Two unequal rooms joined by one door

The hard box 0 < x < 9, 0 < y < 5 has a thin hard wall at x = 5, open for 0 < y < 2. Bound the lowest levels of the continuum −∇².

Bounds, including those on the lowest level's shift, are rounded outwards (lower ones down, upper ones up). Gaps, percentages and the shift come from the printed numbers.

Without the wall, the first levels are 106π²/2025 = 0.5166 and 181π²/2025 = 0.8822. With the door shut, the first is 2π²/25 = 0.789568. At energy E, the mode sin qy with q = mπ/5 has κ = √(q² − E), and with unit value at the wall and zero at both ends, its slope drops there by D = κ(coth 5κ + coth 4κ).

Weinstein's method lowers the levels by relaxing ψ = 0 on the wall to the single condition ∫gψ dy = 0. Take g = 4 on (2, 2.25) and 1 on (2.25, 5), so that G = ∫g sin qy dy = [4 cos(2q) − 3 cos(9q/4) − cos(5q)]/q. At E = 0.759:

m | κ | D | G | G²/D ≤
1 | 0.603503i | −5.517 | 2.812 | −1.433
2 | 0.9056 | 1.813 | −1.1005 | 0.669
3 | 1.6715 | 3.343 | −0.464 | 0.065
4 | 2.3574 | 4.715 | −0.872 | 0.162
5 | 3.0184 | 6.037 | 0.9163 | 0.140
6 | 3.668 | 7.336 | 0.530 | 0.039
7 | 4.311 | 8.622 | 0.099 | 0.002
8 | 4.9505 | 9.901 | −1.027 | 0.107
9 | 5.587 | 11.17 | −0.129 | 0.002
10 | 6.222 | 12.44 | 0.477 | 0.019

The later terms add at most 0.184, for a total of at most −0.044. A negative total means that the constraint removes the one level below E, so λ₁ ≥ 0.759. From above, let ψ solve −∇²ψ = Eψ in each room. Across the door it is piecewise linear, with 0 at the ends and 5 at 1 and 6 at 1.5. Its transform is F = [3 sin(q) + 14 sin(3q/2) − 12 sin(2q)]/q². At E = 0.772:

m | κ | D | F | F²D ≤
1 | 0.614179i | −9.425 | 4.248 | −170.0
2 | 0.8984 | 1.798 | 5.772 | 60.0
3 | 1.6677 | 3.335 | 4.006 | 53.6
4 | 2.3547 | 4.709 | 0.783 | 2.9
5 | 3.016 | 6.032 | −1.418 | 12.2
6 | 3.666 | 7.332 | −1.506 | 16.7
7 | 4.3096 | 8.619 | −0.288 | 0.8
8 | 4.949 | 9.898 | 0.693 | 4.8
9 | 5.586 | 11.17 | 0.656 | 4.9
11 | 6.855 | 13.71 | −0.439 | 2.7

The modes that the table skips have F = 0. The later terms add at most 5.5, for a total of at most −5.9. This has the sign of ∫|∇ψ|² − Eψ², so λ₁ ≤ 0.772. With several functions of each kind the sums become matrices, whose negative eigenvalues count the levels. The first row below starts afresh, with a constant g on each piece of wall and a single hat function in each door, and later rows subdivide these, most finely near the wall's tips.

functions g, ψ | λ₁ | λ₂ | λ₃ | λ₄ | λ₁'s gap/shift | time
1, 1 | 0.740 to 0.776 | 0.945 to 0.987 | 1.60 to 1.85 | 1.967 to 1.974 | 166% | 70 ms
4, 3 | 0.7658 to 0.7695 | 0.9728 to 0.9777 | 1.777 to 1.801 | 1.969 to 1.974 | 17% | 80 ms
8, 6 | 0.76745 to 0.76829 | 0.9748 to 0.9760 | 1.785 to 1.792 | 1.972 to 1.974 | 3.9% | 0.1 s
16, 13 | 0.767849 to 0.767926 | 0.9753 to 0.9756 | 1.788 to 1.789 | 1.973 to 1.974 | 0.36% | 0.2 s

The shift of λ₁ from the shut room is 0.02164 to 0.02172, and the table divides by the first. That is 7.9% of what removing the wall would give, with 40% of it open.